H₅⁴⁺ as an irregular planar cluster, lowest π state: a lower bound from the local energy of a combination of Slater functions

An electron moves around these fixed nuclei, with positions (x, y, z) in bohr:
  1: charge 1 at (3.5, 1.5, 0)
  2: charge 1 at (−1.4, 3, 0)
  3: charge 1 at (1.9, −3.1, 0)
  4: charge 1 at (0, −0.1, 0)
  5: charge 1 at (−4, −1.3, 0)
E is the lowest level that is odd in z. In atomic units, without the constant repulsion between the nuclei, H = −∇²/2 + V, where V is the sum over the nuclei of −(charge)/(distance from the nucleus). The lowest such state is χ = z times a positive function, as it has no nodes beyond those that its symmetry forces. Since ∇²χ = 0, ∇²(χf) = χΔf, where Δf = ∇²f + 2∇χ·∇f/χ.
A variational calculation with many Gaussians gives E ≈ −1.0095 (computed). The task is to prove a lower bound without a basis set.

Terms that are alike share a coefficient, and are written as sums:
  Σ is over all the nuclei
  Σ_D is over nucleus 4
  Σ_K is over the pair (2, 4), 3.4 apart
  Σ_L is over the pair (3, 4), 3.6 apart
  Σ_M is over the pair (1, 4), 3.8 apart
  Σ_N is over the pair (4, 5), 4.2 apart
  Σ_O is over the pair (1, 3), 4.9 apart
  Σ_P is over the pair (2, 5), 5.0 apart
  Σ_U is over the triple (1, 2, 4)
Inside a sum, a, b and d are the electron's distances from the first, second and third nucleus. So |∇a| = 1 and Δa = 4/a, and c = ∇a·∇b is the cosine of the angle between the directions to the two nuclei. Also r² = x² + y² + z².

For a positive function P, which may have cusps but no kink across a surface, the local energy of φ = χP is
  W = Hφ/φ = V − ΔP/(2P).
For any state ψ of this symmetry, integration by parts gives ⟨ψ|H − W|ψ⟩ = ∫|∇ψ − ψ∇φ/φ|²/2 ≥ 0, so E ≥ inf W (Barta's inequality). If P is a linear combination of fixed functions, W ≥ a given bound is one linear constraint on the coefficients for each point, so the best bound comes from linear programs, and needs no integrals. Only a few constraints are active. Adding a multiple of f to P changes W at the rate ((V − W)f − Δf/2)/P. The sum of these rates, weighted by the active constraints' Lagrange multipliers, is the rate at which the best bound starts to change, so it gives the coefficient's sign. The exception is an f that outgrows P far away, as a negative coefficient would then make P negative. Limits are for ε → 0⁺. Where W diverges, the constraint is that its leading coefficient is not negative, and the rates are those of that coefficient. The rates use the printed coefficients. Multipliers and optimized values are only computed. The multipliers add up to 1, apart from those where W diverges, and negligible ones are left out. “Proved” means that P > 0 and W ≥ the bound were verified for all configurations by interval arithmetic on boxes, with 1/r as a coordinate far away, and with each pole bounded through its coefficient. Proved bounds are rounded down, and the gaps and their percentages come from the bounds and E as printed.

Far away, W tends to −k²/2 if P falls off as exp(−kr), so the bound can only approach E if k ≤ √(−2E) ≈ 1.42. Start with equal orbitals on all the nuclei, P = Σ(exp(−1.3a)). At a nucleus, W has a pole with coefficient 2.6/P minus the charge. For one nucleus of each kind:
  nucleus 1: P ≈ 1.010, coefficient 1.574
  nucleus 2: P ≈ 1.015, coefficient 1.562
  nucleus 3: P ≈ 1.012, coefficient 1.569
  nucleus 4: P ≈ 1.033, coefficient 1.517
  nucleus 5: P ≈ 1.006, coefficient 1.584
No pole is negative, and E ≥ −1.37 is proved, which leaves a gap of 0.36 to the computed E. W is lowest at (2.2, −0.6, 0), 2.3 from nucleus 4, which is constraint (1).

Each new term comes from a scan of simple ones, with exponents and constants sized from the variational calculation. Every candidate in turn is added, with all the coefficients roughly optimized, and is set aside if that fails or makes them very large. One of the rest is picked by how close its bound comes to the computed E, with a penalty for a long formula. The other candidates shown are sampled afterwards, favouring those that gain, but leaving out any that beat it or nearly tie. Pairs of the candidates shown are tried too, though some may be skipped. A pair is kept only if it looks clearly better than those tried that include the term picked and have no tiny coefficient. These tries are reported only when they are adopted.

Round 1. About 200 candidates are tried for a term βf, including these:
  f = exp(−1.3√(20 + r²)), Δf = (1.69r²/(20 + r²) + 1.3r²/((20 + r²)√(20 + r²)) − 6.5/√(20 + r²)) exp(−1.3√(20 + r²)).
  f = Σ_D(a² exp(−2a)), Δf = Σ_D((10 − 16a + 4a²) exp(−2a)).
  f = Σ_U((a + b + d) exp(−0.44a − 0.44b − 0.44d)).
  f = Σ_O(exp(−1.3a − 0.65b)), Δf = Σ_O((−5.2/a − 2.6/b + 0.4225(5 + 4c)) exp(−1.3a − 0.65b)).
  f = z² exp(−1.3√(5 + r²))/(5 + r²), Δf = (6/(5 + r²) − 11.7z²/((5 + r²)√(5 + r²)) − 18z²/(5 + r²)² + 1.69r²z²/(5 + r²)² + 6.5r²z²/((5 + r²)²√(5 + r²)) + 8r²z²/(5 + r²)³) exp(−1.3√(5 + r²)).
  f = Σ_L((a + b)² exp(−0.65a − 0.65b)), Δf = Σ_L((8(a + b)/a − 2.6(a + b)²/a + 8(a + b)/b − 2.6(a + b)²/b + 4(1 + c) − 5.2(1 + c)(a + b) + 0.845(1 + c)(a + b)²) exp(−0.65a − 0.65b)). It outgrows P far away, so β ≥ 0.
  f = Σ_K(exp(−1.3a)/(10 + b)), Δf = Σ_K((−5.2/(a(10 + b)) + 1.69/(10 + b) − 4/(b(10 + b)²) + 2.6c/(10 + b)² + 2/(10 + b)³) exp(−1.3a)).
With all the coefficients optimized again:
  f | rate at (1) | best β | bound
  exp(−1.3√(20 + r²)) | 0.0023 | 160 | −1.24
  Σ_D(a² exp(−2a)) | 0.14 | 1.5 | −1.31
  Σ_U((a + b + d) exp(−0.44a − 0.44b − 0.44d)) | 0.23 | 0.47 | −1.32
  Σ_O(exp(−1.3a − 0.65b)) | 0.062 | no gain (meaning under about 1% of what is left to gain)
  z² exp(−1.3√(5 + r²))/(5 + r²) | −0.035 | −0.73 | −1.34
  Σ_L((a + b)² exp(−0.65a − 0.65b)) | 1.4 | 0.11 | −1.35
  Σ_K(exp(−1.3a)/(10 + b)) | −0.00049 | no gain
Keep exp(−1.3√(20 + r²)), so that P = Σ(exp(−1.3a)) + β exp(−1.3√(20 + r²)).
With β = 160, E ≥ −1.24 is proved, which leaves a gap of 0.23.
At the optimum, the active constraints are:
  (1) (−0.7, 1.5, 0), 1.7 from nuclei 2 and 4: multiplier 0.71
  (2) (2.4, −0.7, 0), 2.5 from nuclei 1, 3 and 4: multiplier 0.29

Round 2. About 200 candidates are tried for a term γf, including these:
  f = Σ_O((a + b)² exp(−0.65a − 0.65b)), Δf = Σ_O((8(a + b)/a − 2.6(a + b)²/a + 8(a + b)/b − 2.6(a + b)²/b + 4(1 + c) − 5.2(1 + c)(a + b) + 0.845(1 + c)(a + b)²) exp(−0.65a − 0.65b)). It outgrows P far away, so γ ≥ 0.
  f = z² exp(−1.3√(20 + r²))/(20 + r²), Δf = (6/(20 + r²) − 11.7z²/((20 + r²)√(20 + r²)) − 18z²/(20 + r²)² + 1.69r²z²/(20 + r²)² + 6.5r²z²/((20 + r²)²√(20 + r²)) + 8r²z²/(20 + r²)³) exp(−1.3√(20 + r²)).
  f = Σ_M(exp(−0.26a − 1.04b)), Δf = Σ_M((−1.04/a − 4.16/b + 0.0676(17 + 8c)) exp(−0.26a − 1.04b)).
  f = z² exp(−1.3√(5 + r²))/(5 + r²).
  f = Σ_D(exp(−1.3a)/(3 + a)), Δf = Σ_D((−5.2/(a(3 + a)) + 1.69/(3 + a) − 4/(a(3 + a)²) + 2.6/(3 + a)² + 2/(3 + a)³) exp(−1.3a)).
With all the coefficients optimized again:
  f | rates at (1), (2) | weighted sum | best γ | bound
  Σ_O((a + b)² exp(−0.65a − 0.65b)) | −0.16, 0.20 | −0.056 | no gain
  z² exp(−1.3√(20 + r²))/(20 + r²) | −0.00048, −0.00045 | −0.00047 | −200 | −1.160
  Σ_M(exp(−0.26a − 1.04b)) | 0.0032, 0.025 | 0.0095 | 0.81 | −1.229
  z² exp(−1.3√(5 + r²))/(5 + r²) | −0.019, −0.010 | −0.016 | −14 | −1.153
  Σ_D(exp(−1.3a)/(3 + a)) | −0.0013, −0.0055 | −0.0025 | no gain
Keep z² exp(−1.3√(5 + r²))/(5 + r²), so that P = Σ(exp(−1.3a)) + β exp(−1.3√(20 + r²)) + γz² exp(−1.3√(5 + r²))/(5 + r²).
With γ = −14 and β = 360, E ≥ −1.154 is proved, which leaves a gap of 0.14.
At the optimum, the active constraints are:
  (1) (3.2, −0.7, 0), 2.2 from nucleus 1: multiplier 0.71
  (2) (0.04, 0.05, 1.45), 1.5 from nucleus 4: multiplier 0.28
  (3) (1.6, −1.7, 0), 1.4 from nucleus 3: multiplier 0.01

Round 3. So far k = 1.3. Try other values in P = Σ(exp(−ka)) + β exp(−k√(20 + r²)) + γz² exp(−k√(5 + r²))/(5 + r²), optimizing the coefficients for each:
  k = 1: −1.182
  k = 1.1: −1.166
  k = 1.2: −1.155
  k = 1.3: −1.153
  k = 1.4: −1.161
So k stays at 1.3.

Round 4. About 200 candidates are tried for a term δf, including these:
  f = z² exp(−1.3√(20 + r²))/(20 + r²).
  f = Σ_O((b − a) exp(−1.3b)), Δf = Σ_O((−4/a + 4/b − 5.2(b − a)/b + 2.6(c − 1) + 1.69(b − a)) exp(−1.3b)).
  f = Σ_N((a − b)² exp(−0.65a − 0.65b)), Δf = Σ_N((8(a − b)/a − 2.6(a − b)²/a − 8(a − b)/b − 2.6(a − b)²/b + 4(1 − c) + 0.845(1 + c)(a − b)²) exp(−0.65a − 0.65b)).
  f = Σ_P((b − a) exp(−1.3b)), Δf = Σ_P((−4/a + 4/b − 5.2(b − a)/b + 2.6(c − 1) + 1.69(b − a)) exp(−1.3b)).
With all the coefficients optimized again:
  f | rates at (1), (2), (3) | weighted sum | best δ | bound
  z² exp(−1.3√(20 + r²))/(20 + r²) | −0.00020, −0.00012, −0.00023 | −0.00018 | −290 | −1.104
  Σ_O((b − a) exp(−1.3b)) | 0.20, 0.0073, 0.12 | 0.15 | 0.12 | −1.138
  Σ_N((a − b)² exp(−0.65a − 0.65b)) | −0.017, 0.12, −0.026 | 0.021 | 0.16 | −1.150
  Σ_P((b − a) exp(−1.3b)) | −0.00013, 0.0012, 0.00045 | 0.00025 | no gain
Keep z² exp(−1.3√(20 + r²))/(20 + r²), so that P = Σ(exp(−1.3a)) + β exp(−1.3√(20 + r²)) + γz² exp(−1.3√(5 + r²))/(5 + r²) + δz² exp(−1.3√(20 + r²))/(20 + r²).
With δ = −300, γ = −11 and β = 370, E ≥ −1.106 is proved, which leaves a gap of 0.097.

So far, P = Σ(exp(−1.3a)) + 370 exp(−1.3√(20 + r²)) − 11z² exp(−1.3√(5 + r²))/(5 + r²) − 300z² exp(−1.3√(20 + r²))/(20 + r²)
gives E ≥ −1.106. The gap is 9.6% of the binding energy, −E.

The search went further. Those steps are left out, as each gained little or was not proved, but they did lead to a better bound. The best one proved is E ≥ −1.097, which leaves a gap of 0.088, and comes from
  P = Σ(exp(−1.3a)) + 275 exp(−1.3√(20 + r²)) − 8z² exp(−1.3√(5 + r²))/(5 + r²) − 210z² exp(−1.3√(20 + r²))/(20 + r²) + 20 Σ_O(ab exp(−2a − 2b)).